Where Temple's bound loses for ¹A₁, ³B₂ and ¹B₂ in two electrons on three charges 3/4 (isosceles triangle with apex angle 120°, R = 2 bohr)

Two electrons move in the continuum around fixed point charges: X(1) and X(3) are each a distance R from X(2), at an angle of 120°, where R = 2. In atomic units Ĥ = h₁ + h₂ + 1/r₁₂, with h = −∇²/2 − (3/4)/r_X(1) − (3/4)/r_X(2) − (3/4)/r_X(3). Energies omit the Coulomb energy among the centres, 2·(9/16)/2 + (9/16)/3.464 ≈ 0.725. The point group is C2v, with X(1) at (0, 1.73, −0.33), X(2) at (0, 0, 0.67) and X(3) at (0, −1.73, −0.33). In each of the sectors ¹A₁ (totally symmetric), ³B₂ (transforming like y) and ¹B₂, the levels are E₀ ≤ E₁ ≤ …, with each multiplet counted once. How is a trial function's residual spread over kinetic energy, and what does weighting it gain?

Bounds are rounded outwards (lower ones and ρ down, upper ones up), and gaps and percentages come from the printed numbers. Gaps, w and w·m are rounded up, and shares of ‖r‖² down.

Certified lower bounds on the levels of h include −1.0385 (1a₁), −0.7088 (1b₂), −0.5282 (2a₁), −0.4004 (3a₁), −0.2929 (2b₂) and −0.2823 (3b₂). Their sums bound the levels of Ĥ, as the repulsion is positive. Bazley's projection, 1/r₁₂ ≥ (Q r₁₂ Q)⁻¹ with Q spanned by the pairs of 43 orbitals, restores part of it:

sector | some low configurations without repulsion | Bazley's E₀ ≥ | Bazley's E₁ ≥
¹A₁ | (1a₁)² −2.0770, 1a₁ 2a₁ −1.5667, 1a₁ 3a₁ −1.4389 | −1.6019 | −1.2164
³B₂ | 1a₁ 1b₂ −1.7473, 1a₁ 2b₂ −1.3314, 1a₁ 3b₂ −1.3208 | −1.4292 | −1.1575
¹B₂ | 1a₁ 1b₂ −1.7473, 1a₁ 2b₂ −1.3314, 1a₁ 3b₂ −1.3208 | −1.3000 | −1.1575

For a normalized ψ of K symmetrized correlated Gaussians, λ = ⟨Ĥ⟩ is an upper bound and r = (Ĥ − λ)ψ is the residual. If λ < ρ ≤ E₁, then (Ĥ − E₀)(Ĥ − ρ) ≥ 0, which gives Temple's E₀ ≥ λ − ‖r‖²/(ρ − λ). Even with half its kinetic energy, h is certified to stay above −1.39. So with T the electrons' kinetic energy and any s > 0, Ĥ + c ≥ (T + s)/2 for c = 2.78 + s/2. Dividing the product by Ĥ + c discounts the residual's short wavelengths, and gives the weighted bound E₀ ≥ λ − μ(ρ + c)/(ρ − λ) for a certified μ ≥ 2⟨r|(T + s)⁻¹|r⟩. Both norms are rounded up far enough to cover the rounding of λ.

Both norms come from m(t) = ⟨r|exp(−tT)|r⟩, in which kinetic energies above about 1/t are damped: ‖r‖² = m(0), and μ must be at least 2∫exp(−st)m(t)dt over t > 0. That integrand is convex, so trapezoids overestimate it, and any μ ≥ Σ w·m will do. The weight w is exp(−st) times the lengths of the intervals beside t, with 2/s for the unbounded one. Each sector's first table has m for several bases, and that sum for the largest, all rounded up. Its second compares some smaller bases' gaps with their error, estimated by the height δ of their λ above the best one.

¹A₁ has ρ = −1.217, s = 0.5 and c = 3.03:

t | m, K = 16 | m, K = 64 | m, K = 256 | w | w·m
0 | 0.0824 | 0.0185 | 0.00254 | 2.00×10⁻⁵ | 5.08×10⁻⁸
2×10⁻⁵ | not computed | not computed | 0.000106 | 0.000100 | 1.06×10⁻⁸
0.0001 | not computed | 0.00426 | 3.41×10⁻⁵ | 0.000480 | 1.64×10⁻⁸
0.0005 | not computed | 0.00124 | 1.13×10⁻⁵ | 0.00190 | 2.15×10⁻⁸
0.002 | 0.0222 | 0.000473 | 5.12×10⁻⁶ | 0.00950 | 4.87×10⁻⁸
0.01 | 0.00782 | 0.000155 | 2.00×10⁻⁶ | 0.0478 | 9.56×10⁻⁸
0.05 | 0.00274 | 4.21×10⁻⁵ | 5.61×10⁻⁷ | 0.186 | 1.05×10⁻⁷
0.2 | 0.000669 | 9.94×10⁻⁶ | 1.20×10⁻⁷ | 0.860 | 1.04×10⁻⁷
1 | 7.68×10⁻⁵ | 8.11×10⁻⁷ | 9.72×10⁻⁹ | 2.92 | 2.84×10⁻⁸

The sum is at most 4.81×10⁻⁷. With μ = 4.81×10⁻⁷ and λ = −1.59053853 the gap is 4.81×10⁻⁷·1.813/0.37353853 ≤ 0.00000234, against Temple's 0.00254/0.37353853 ≤ 0.00680. So E₀ ∈ [−1.59054087, −1.59053853].

K | λ | δ | ‖r‖² | μ | Temple gap/δ | weighted gap/δ
4 | −1.574 | 0.0165 | 0.280 | 0.0352 | 48 | 11
8 | −1.5858 | 0.00474 | 0.169 | 0.0113 | 97 | 12
16 | −1.58968 | 0.000859 | 0.0824 | 0.00207 | 257 | 12
32 | −1.59040 | 0.000139 | 0.0498 | 0.000356 | 959 | 12
64 | −1.590525 | 1.35×10⁻⁵ | 0.0185 | 3.70×10⁻⁵ | 3669 | 13

³B₂ has ρ = −1.158, s = 0.5 and c = 3.03:

t | m, K = 16 | m, K = 64 | m, K = 256 | w | w·m
0 | 0.0818 | 0.0143 | 0.00249 | 2.00×10⁻⁵ | 4.98×10⁻⁸
2×10⁻⁵ | not computed | not computed | 9.41×10⁻⁵ | 0.000100 | 9.41×10⁻⁹
0.0001 | not computed | 0.00270 | 2.76×10⁻⁵ | 0.000480 | 1.33×10⁻⁸
0.0005 | not computed | 0.000960 | 1.08×10⁻⁵ | 0.00190 | 2.06×10⁻⁸
0.002 | 0.0214 | 0.000347 | 5.22×10⁻⁶ | 0.00950 | 4.96×10⁻⁸
0.01 | 0.00714 | 0.000109 | 2.23×10⁻⁶ | 0.0478 | 1.07×10⁻⁷
0.05 | 0.00233 | 3.16×10⁻⁵ | 7.22×10⁻⁷ | 0.186 | 1.35×10⁻⁷
0.2 | 0.000610 | 8.26×10⁻⁶ | 1.61×10⁻⁷ | 0.860 | 1.39×10⁻⁷
1 | 7.34×10⁻⁵ | 7.78×10⁻⁷ | 1.22×10⁻⁸ | 2.92 | 3.57×10⁻⁸

The sum is at most 5.60×10⁻⁷. With μ = 5.60×10⁻⁷ and λ = −1.42570746 the gap is 5.60×10⁻⁷·1.872/0.26770746 ≤ 0.00000392, against Temple's 0.00249/0.26770746 ≤ 0.00931. So E₀ ∈ [−1.42571138, −1.42570746].

K | λ | δ | ‖r‖² | μ | Temple gap/δ | weighted gap/δ
2 | −1.388 | 0.0377 | 0.296 | 0.0668 | 34 | 14
4 | −1.414 | 0.0117 | 0.210 | 0.0230 | 70 | 14
8 | −1.4214 | 0.00431 | 0.144 | 0.00973 | 127 | 16
32 | −1.42559 | 0.000117 | 0.0386 | 0.000282 | 1233 | 17
64 | −1.425696 | 1.15×10⁻⁵ | 0.0143 | 2.84×10⁻⁵ | 4645 | 17

¹B₂ has ρ = −1.158, s = 0.5 and c = 3.03:

t | m, K = 16 | m, K = 64 | m, K = 256 | w | w·m
0 | 0.102 | 0.0200 | 0.00313 | 2.00×10⁻⁵ | 6.26×10⁻⁸
2×10⁻⁵ | not computed | not computed | 0.000222 | 0.000100 | 2.22×10⁻⁸
0.0001 | not computed | not computed | 6.94×10⁻⁵ | 0.000480 | 3.34×10⁻⁸
0.0005 | not computed | 0.00244 | 2.59×10⁻⁵ | 0.00190 | 4.93×10⁻⁸
0.002 | 0.0433 | 0.000895 | 1.20×10⁻⁵ | 0.00950 | 1.14×10⁻⁷
0.01 | 0.0164 | 0.000310 | 4.85×10⁻⁶ | 0.0478 | 2.32×10⁻⁷
0.05 | 0.00451 | 8.64×10⁻⁵ | 1.61×10⁻⁶ | 0.186 | 3.00×10⁻⁷
0.2 | 0.00128 | 2.23×10⁻⁵ | 3.95×10⁻⁷ | 0.860 | 3.40×10⁻⁷
1 | 0.000175 | 2.52×10⁻⁶ | 3.65×10⁻⁸ | 2.92 | 1.07×10⁻⁷

The sum is at most 1.27×10⁻⁶. With μ = 1.27×10⁻⁶ and λ = −1.2886524 the gap is 1.27×10⁻⁶·1.872/0.1306524 ≤ 0.0000182, against Temple's 0.00313/0.1306524 ≤ 0.0240. So E₀ ∈ [−1.2886706, −1.2886524].

K | λ | δ | ‖r‖² | μ | Temple gap/δ | weighted gap/δ
1 | −1.200 | 0.0887 | 0.295 | 0.143 | 79 | 72
2 | −1.229 | 0.0597 | 0.314 | 0.114 | 74 | 50
4 | −1.262 | 0.0267 | 0.276 | 0.0552 | 99 | 37
16 | −1.2868 | 0.00185 | 0.102 | 0.00386 | 428 | 30

At most 2.72 m(t) of ‖r‖² can lie at kinetic energies T < 1/t, so the rest lies higher. That share is shown for the largest basis, using a lower bound on its ‖r‖². The table also gives the factors by which the error and the two norms fall as K grows, and the enclosure's width relative to the ionization energy (the ion's ground energy, from a separate trial function, less this level's upper bound: −1.038 + 1.590 = 0.552 for ¹A₁, −1.038 + 1.425 = 0.387 for ³B₂, −1.038 + 1.288 = 0.250 for ¹B₂).

sector | share of ‖r‖² | K | δ falls by | μ by | ‖r‖² by | width | seconds for the largest basis
¹A₁ | 1 − 2.72·0.000106/0.00253 ≥ 88% at T > 50000 | 16 → 64 | 64 | 56 | 4.5 | 0.00042% | 34
³B₂ | 1 − 2.72·9.41×10⁻⁵/0.00248 ≥ 89% at T > 50000 | 8 → 64 | 375 | 343 | 10 | 0.0010% | 37
¹B₂ | 1 − 2.72·0.000222/0.00312 ≥ 80% at T > 50000 | 2 → 16 | 32 | 30 | 3.1 | 0.0073% | 42